Weighted clusters for the spin-1/2 XXZ model on a six-coordinated tetragonal net, J = (−1, −0.3), Δ = −1.5

Spins 1/2 sit on an infinite six-coordinated tetragonal net. Its 3D cell has two sites (A1, A2), and A1(0,0,1) is A1 shifted by (0,0,1) cells. Each cell's six bonds form two symmetry classes:
class 1, J₁ = −1: A1–A1(0,0,1), A2–A2(0,1,0) (making chains)
class 2, J₂ = −0.3: A1–A2, A1–A2(1,0,0), A1–A2(0,0,−1), A1–A2(1,−1,0) (making a connected net)
H = Σ J (SˣᵢSˣⱼ + SʸᵢSʸⱼ + Δ SᶻᵢSᶻⱼ) counts each bond once, with Δ = −1.5 and ħ = 1. Bound the ground-state energy per site, e.

Bounds are rounded outwards (lower ones down, upper ones up). Unless stated otherwise, gaps and percentages come from the printed numbers.

Let t₁, t₂ be the means of ⟨SˣSˣ + SʸSʸ⟩ over each class and z₁, z₂ those of ⟨SᶻSᶻ⟩ over each class. Then e = −t₁ − 0.6 t₂ + 1.5 z₁ + 0.9 z₂. One bond splits by its total Sᶻ, with levels −0.875, 0.125, 0.375 in class 1; −0.2625, 0.0375, 0.1125 in class 2. Term by term, e ≥ −0.875 − 2 × 0.2625 = −1.4000.

Any state bounds e from above. These repeat a unit along the given cell vectors, perhaps with commuting or disjoint gates on top, so that interval arithmetic can evaluate them on the infinite lattice.
optimized unit | repeated by | e ≤
two unentangled spins | (1,0,0) (0,1,0) (0,0,1) | −0.4 + 10⁻⁶
two spins with 6 commuting gates exp(−iθSᶻSᶻ), one a bond, in local axes | (1,0,0) (0,1,0) (0,0,1) | −0.5591
one 16-site cluster | (1,1,−1) (1,0,2) (1,−2,0) | −0.5431
one 16-site cluster joined by two 4-site gates | (1,1,−1) (1,0,2) (1,−2,0) | −0.5626

For Anderson's cluster bound, spread one cell's total couplings, −2 for t₁, −1.2 for t₂, 3 for z₁ and 1.8 for z₂, over the matching terms in a cluster, to make an operator W. Averaged over its symmetry copies, ⟨W⟩ = 2e in the ground state, so e ≥ λ/2 for its lowest eigenvalue λ. The weights can be tuned, and other terms added with weights that cancel over equivalent places, since neither changes that average. These are six of 50 clusters tried with tuned weights, each the best trade-off of bound and simplicity in its size range, except V, picked as a weaker contrast:
I, A1 with four of its six neighbours: A1, A2(1,0,0), A2(1,−1,0), A1(0,0,1), A1(0,0,−1)
II, A1 with its six neighbours: A1, A2, A2(0,0,−1), A1(0,0,1), A1(0,0,−1), A2(1,0,0), A2(1,−1,0)
III, A1 with its six neighbours and two further sites: A1, A2, A2(0,0,−1), A1(0,0,1), A1(0,0,−1), A2(1,0,0), A2(1,−1,0), A1(0,0,2), A1(0,0,−2)
IV, A1 with its six neighbours and four further sites: A1, A2, A2(0,0,−1), A1(0,0,1), A1(0,0,−1), A2(1,0,0), A2(1,−1,0), A2(0,0,1), A2(0,0,−2), A1(0,0,2), A1(0,0,−2)
V, a class-1 bond with four of its nine neighbours and six further sites: A1, A1(0,0,1), A2(1,0,0), A2(1,−1,0), A2(1,0,1), A2(1,−1,1), A1(1,0,1), A1(1,−1,1), A1(1,0,0), A1(1,−1,0), A1(1,0,2), A1(1,−1,2)
VI, a class-1 bond with its nine neighbours and two further sites: A1, A1(0,0,1), A2, A2(0,0,1), A2(0,0,−1), A1(0,0,−1), A1(0,0,2), A1(0,0,−2), A1(0,0,3), A2(1,0,0), A2(1,−1,0), A2(1,0,1), A2(1,−1,1)

The table has certified lower bounds on e, with the number of free weights in brackets. The gap is from a row's best bound to the best trial state's energy, relative to that energy's magnitude, 0.5626.
cluster | sites | bonds by class | equal weights | tuned weights | added pair terms | added four-site terms | gap | seconds
I | 5 | 3+2 | −0.7416 | −0.6785 (2) | none free | none free | 21% | <0.1
II | 7 | 3+6 | −0.7872 | −0.6479 (6) | none free | none free | 15% | 0.3
III | 9 | 5+6 | −0.7385 | −0.6354 (8) | −0.6339 (12) | −0.6317 (34) | 12% | 1
IV | 11 | 5+10 | −0.7287 | −0.6285 (12) | −0.6251 (22) | not run | 11% | 2
V | 12 | 7+12 | −0.7477 | −0.6672 (8) | −0.6538 (20) | not run | 16% | 2
VI | 13 | 7+10 | −0.7427 | −0.6214 (12) | −0.6167 (30) | not run | 9.6% | 13
On VI, tuned weights close 67% of the gap from −0.7427 and added pair terms 2.6%. The 11 sites of IV beat the 12 of V by 0.0287.

Number the sites of VI from 1 to 13. Each row's terms share its weight evenly.
for | terms | equal weight | mean in a ground state of that W | tuned weight
t₁ | 1–2 | −2/7 | 0.279 | −0.82
t₁ | 1–6, 2–7 | −4/7 | 0.200 | −1.15
t₁ | 6–8, 7–9 | −4/7 | 0.427 | −0.13
t₁ | 10–11, 12–13 | −4/7 | 0.487 | 0.1
t₂ | 1–3, 2–3 | −0.24 | 0.253 | −0.11
t₂ | 1–5, 2–4 | −0.24 | 0.274 | −0.25
t₂ | 1–10, 1–11, 2–12, 2–13 | −0.48 | 0.103 | −0.92
t₂ | 4–7, 5–6 | −0.24 | 0.173 | 0.08
z₁ | 1–2 | 3/7 | −0.105 | 1.13
z₁ | 1–6, 2–7 | 6/7 | −0.084 | 1.09
z₁ | 6–8, 7–9 | 6/7 | −0.205 | 0.48
z₁ | 10–11, 12–13 | 6/7 | −0.237 | 0.3
z₂ | 1–3, 2–3 | 0.36 | −0.048 | 0.73
z₂ | 1–5, 2–4 | 0.36 | −0.076 | 0.47
z₂ | 1–10, 1–11, 2–12, 2–13 | 0.72 | −0.006 | 0.29
z₂ | 4–7, 5–6 | 0.36 | −0.022 | 0.31
Equal weights let t₁ be 0.200 on 1–6 but 0.487 on the equivalent 10–11. Tuning gives these two terms the weights −0.58 and 0.050, and both means become 0.300 in a mixture of the tuned W's lowest states. For total Sᶻ = 1/2, 3/2, 5/2, 7/2, 9/2, W's lowest levels are −1.2432, −1.2320, −1.1970, −1.1237, −1.0072, and no other sector goes below the least of them. With these rounded weights, interval Cholesky factorization proves W ≥ −1.2432, so e ≥ −0.6216. The table's −0.6214 comes from a separate certificate, with the weights tuned to seven decimals.

That optimum still tells apart operators that the lattice makes equivalent. Added terms equalize the sets (a), (b) and (c) in turn, each the best of up to four tried, using three of the 18 further free weights.
set | added terms | mean just before its turn | weight
(a) | SˣSˣ + SʸSʸ on 3–8, 3–9 | 0.240 | 0.058
(a) | SˣSˣ + SʸSʸ on 4–6, 5–7 | 0.164 | −0.058
(b) | SˣSˣ + SʸSʸ on 6–12, 6–13, 7–10, 7–11 | 0.155 | −0.091
(b) | SˣSˣ + SʸSʸ on 8–10, 8–11, 9–12, 9–13 | 0.195 | 0.091
(c) | SˣSˣ + SʸSʸ on 1–9, 2–8 | 0.151 | −0.095
(c) | SˣSˣ + SʸSʸ on 6–7 | 0.169 | 0.095
The 16 earlier weights are now −0.929, −0.997, −0.181, 0.107, −0.157, −0.193, −0.935, 0.085, 0.956, 1.463, 0.277, 0.304, 0.624, 0.538, 0.272, 0.366. With this rounding, W ≥ −1.2373, so e ≥ −0.6187, a gain of 0.0029. With unrounded weights, the three steps bring 47%, 37% and 16% of the gain. The table's −0.6167 comes from a separate certificate, with all 30 free weights tuned to seven decimals.

The best lower bound is the table's entry for VI with added pair terms, whose certificate isn't printed. So −0.6167 ≤ e ≤ −0.5626, which is 0.1626 to 0.2167 below the unentangled state's −0.4. Diagonalizing 16 sites with periods (1,1,−1) (1,0,2) (1,−2,0) gives an uncertified −0.6002.
uncertified mean | optimum of cluster VI | best trial state | difference × coefficient in e
t₁ | 0.2987 | 0.2999 | −0.0012
t₂ | 0.1739 | 0.1330 | 0.0245
z₁ | −0.1301 | −0.1214 | 0.0131
z₂ | −0.0205 | −0.0010 | 0.0176
The last column adds up to 0.0540, which differs from cluster VI's gap of 0.0541 owing to rounding.

Retuning cluster IV, without added terms, at other values of Δ gives these bounds, beside its uncertified means:
Δ | e ≥ | t₁ | t₂ | z₁ | z₂
−3 | −0.8887 | 0.23 | 0.10 | −0.19 | −0.01
−2.5 | −0.7929 | 0.26 | 0.12 | −0.17 | −0.02
−2 | −0.7058 | 0.28 | 0.15 | −0.15 | −0.02
−1 | −0.5617 | 0.31 | 0.21 | −0.11 | −0.02
−0.5 | −0.5054 | 0.31 | 0.24 | −0.09 | −0.02
0.5 | −0.4240 | 0.29 | 0.27 | −0.05 | −0.02
Used as a trial state at another Δ, the original ground state has energy e + (−z₁ − 0.6 z₂)(Δ + 1.5), which can't be below that row's bound. Since e ≤ −0.5626, Δ = 0.5 gives z₁ + 0.6 z₂ ≤ (−0.4240 + 0.5626)/(−2) ≤ −0.069 and Δ = −3 gives z₁ + 0.6 z₂ ≥ (−0.8887 + 0.5626)/1.5 ≥ −0.218.